Concavity in a coupling for the Bose–Hubbard model on a triangular prism

The bonds ⟨ij⟩ are 1–2, 1–3, 1–4, 2–3, 2–5, 3–6, 4–5, 4–6, 5–6. N bosons have H = −Σ t(bᵢ†bⱼ + bⱼ†bᵢ) + Σ U nᵢ(nᵢ − 1)/2. Bound the lowest eigenvalue E(U) over the whole range given, and at its midpoint the ground-state mean O of dH/dU, which is Σ nᵢ(nᵢ − 1)/2.
  (a) N = 2; t = 3; −3 ≤ U ≤ 1
  (b) N = 2; t = 2; −3 ≤ U ≤ 1
  (c) N = 2; t = 2 on 1–4, 2–5, 3–6 and 3 elsewhere; −4 ≤ U ≤ 0
  (d) N = 2; t = 1; −1 ≤ U ≤ 3

Bounds are rounded outwards (lower ones down, upper ones up). Percentages come from the rounded numbers as printed.

(a) Use the symmetric wavefunction ψ of the N positions, labelled by the sites' occupations. A hop from a site with n bosons then carries a factor n. No off-diagonal element is positive, so by Perron–Frobenius some ground state is nonnegative and has every symmetry. Up to the site permutations (1 5 3 4 2 6) and (1 2)(4 5), the amplitudes (with their weights) are ψ₁ on 200000 (6), ψ₂ on 110000 (12), ψ₃ on 100100 (6), ψ₄ on 100010 (12). The weight w counts the configurations that share an amplitude, times N!/Π nᵢ!. H is symmetric for the squared norm Σ wψ², and ⟨H⟩ = Σ wψ(Hψ)/Σ wψ². On the amplitudes, H acts as
  (Hψ)₁ = Uψ₁ − 12ψ₂ − 6ψ₃
  (Hψ)₂ = −6ψ₁ − 6ψ₂ − 6ψ₄
  (Hψ)₃ = −6ψ₁ − 12ψ₄
  (Hψ)₄ = −6ψ₂ − 6ψ₃ − 6ψ₄

For any positive ψ, the lowest level is a weighted average of the entry-by-entry ratios Hψ/ψ, as the overlap of ψ with that nonnegative ground state shows. So the least ratio is a lower bound (Barta). Barta's bound at the two ends:
  at U = −3, ψ = (60, 52, 51, 49) gives Hψ = (−1110, −966, −948, −912) and E ≥ −912/49 ≥ −18.62
  at U = 1, ψ = (48, 50, 51, 51) gives Hψ = (−858, −894, −900, −912) and E ≥ −304/17 ≥ −17.89
A minimum of linear functions is concave, so in between E lies above the chord through these bounds: E ≥ −18.0725 + 0.1825U.

The trial state (15, 14, 14, 14) gives
  E ≤ [−22680 − 43344 − 21672 − 42336 + (1350)U]/(1350 + 2352 + 1176 + 2352) = (−130032 + 1350U)/7230,
so −18.255 ≤ E(−1) ≤ −18.17. The midpoint's ground state is a trial state at both ends, so E(midpoint ± s) ≤ E(midpoint) ± sO. Thus (−17.89 + 18.17)/2 ≤ O ≤ (−18.17 + 18.62)/2, or 0.140 ≤ O ≤ 0.225. Numerically (uncertified) E(−1) ≈ −18.174 and O ≈ 0.182, so the range is 47% of |O|.

(b) Now
  (Hψ)₁ = Uψ₁ − 8ψ₂ − 4ψ₃
  (Hψ)₂ = −4ψ₁ − 4ψ₂ − 4ψ₄
  (Hψ)₃ = −4ψ₁ − 8ψ₄
  (Hψ)₄ = −4ψ₂ − 4ψ₃ − 4ψ₄

Barta's bound at the two ends:
  at U = −3, ψ = (42, 34, 33, 31) gives Hψ = (−530, −428, −416, −392) and E ≥ −392/31 ≥ −12.65
  at U = 1, ψ = (55, 59, 59, 60) gives Hψ = (−653, −696, −700, −712) and E ≥ −653/55 ≥ −11.88
The chord gives E ≥ −12.0725 + 0.1925U.

The trial state (15, 14, 14, 14) gives
  E ≤ [−15120 − 28896 − 14448 − 28224 + (1350)U]/(1350 + 2352 + 1176 + 2352) = (−86688 + 1350U)/7230,
so −12.265 ≤ E(−1) ≤ −12.17. The ends then give (−11.88 + 12.17)/2 ≤ O ≤ (−12.17 + 12.65)/2, or 0.145 ≤ O ≤ 0.240. Numerically E(−1) ≈ −12.178 and O ≈ 0.190, so the range is 50% of |O|.

(c) Now
  (Hψ)₁ = Uψ₁ − 12ψ₂ − 4ψ₃
  (Hψ)₂ = −6ψ₁ − 6ψ₂ − 4ψ₄
  (Hψ)₃ = −4ψ₁ − 12ψ₄
  (Hψ)₄ = −4ψ₂ − 6ψ₃ − 6ψ₄

Barta's bound at the two ends:
  at U = −4, ψ = (60, 49, 45, 43) gives Hψ = (−1008, −826, −756, −724) and E ≥ −118/7 ≥ −16.86
  at U = 0, ψ = (1, 1, 1, 1) gives Hψ = (−16, −16, −16, −16) and E ≥ −16
The chord gives E ≥ −16 + 0.215U.

The trial state (14, 13, 12, 12) gives
  E ≤ [−17136 − 32760 − 14400 − 28224 + (1176)U]/(1176 + 2028 + 864 + 1728) = (−92520 + 1176U)/5796,
so −16.430 ≤ E(−2) ≤ −16.36. The ends then give (−16 + 16.36)/2 ≤ O ≤ (−16.36 + 16.86)/2, or 0.180 ≤ O ≤ 0.250. Numerically E(−2) ≈ −16.371 and O ≈ 0.206, so the range is 34% of |O|.

(d) Now
  (Hψ)₁ = Uψ₁ − 4ψ₂ − 2ψ₃
  (Hψ)₂ = −2ψ₁ − 2ψ₂ − 2ψ₄
  (Hψ)₃ = −2ψ₁ − 4ψ₄
  (Hψ)₄ = −2ψ₂ − 2ψ₃ − 2ψ₄

Barta's bound at the two ends:
  at U = −1, ψ = (60, 52, 51, 49) gives Hψ = (−370, −322, −316, −304) and E ≥ −304/49 ≥ −6.21
  at U = 3, ψ = (29, 41, 43, 46) gives Hψ = (−163, −232, −242, −260) and E ≥ −232/41 ≥ −5.66
The chord gives E ≥ −6.0725 + 0.1375U.

The trial state (7, 8, 8, 8) gives
  E ≤ [−2016 − 4416 − 2208 − 4608 + (294)U]/(294 + 768 + 384 + 768) = (−13248 + 294U)/2214,
so −5.935 ≤ E(1) ≤ −5.85. The ends then give (−5.66 + 5.85)/2 ≤ O ≤ (−5.85 + 6.21)/2, or 0.095 ≤ O ≤ 0.180. Numerically E(1) ≈ −5.853 and O ≈ 0.129, so the range is 66% of |O|.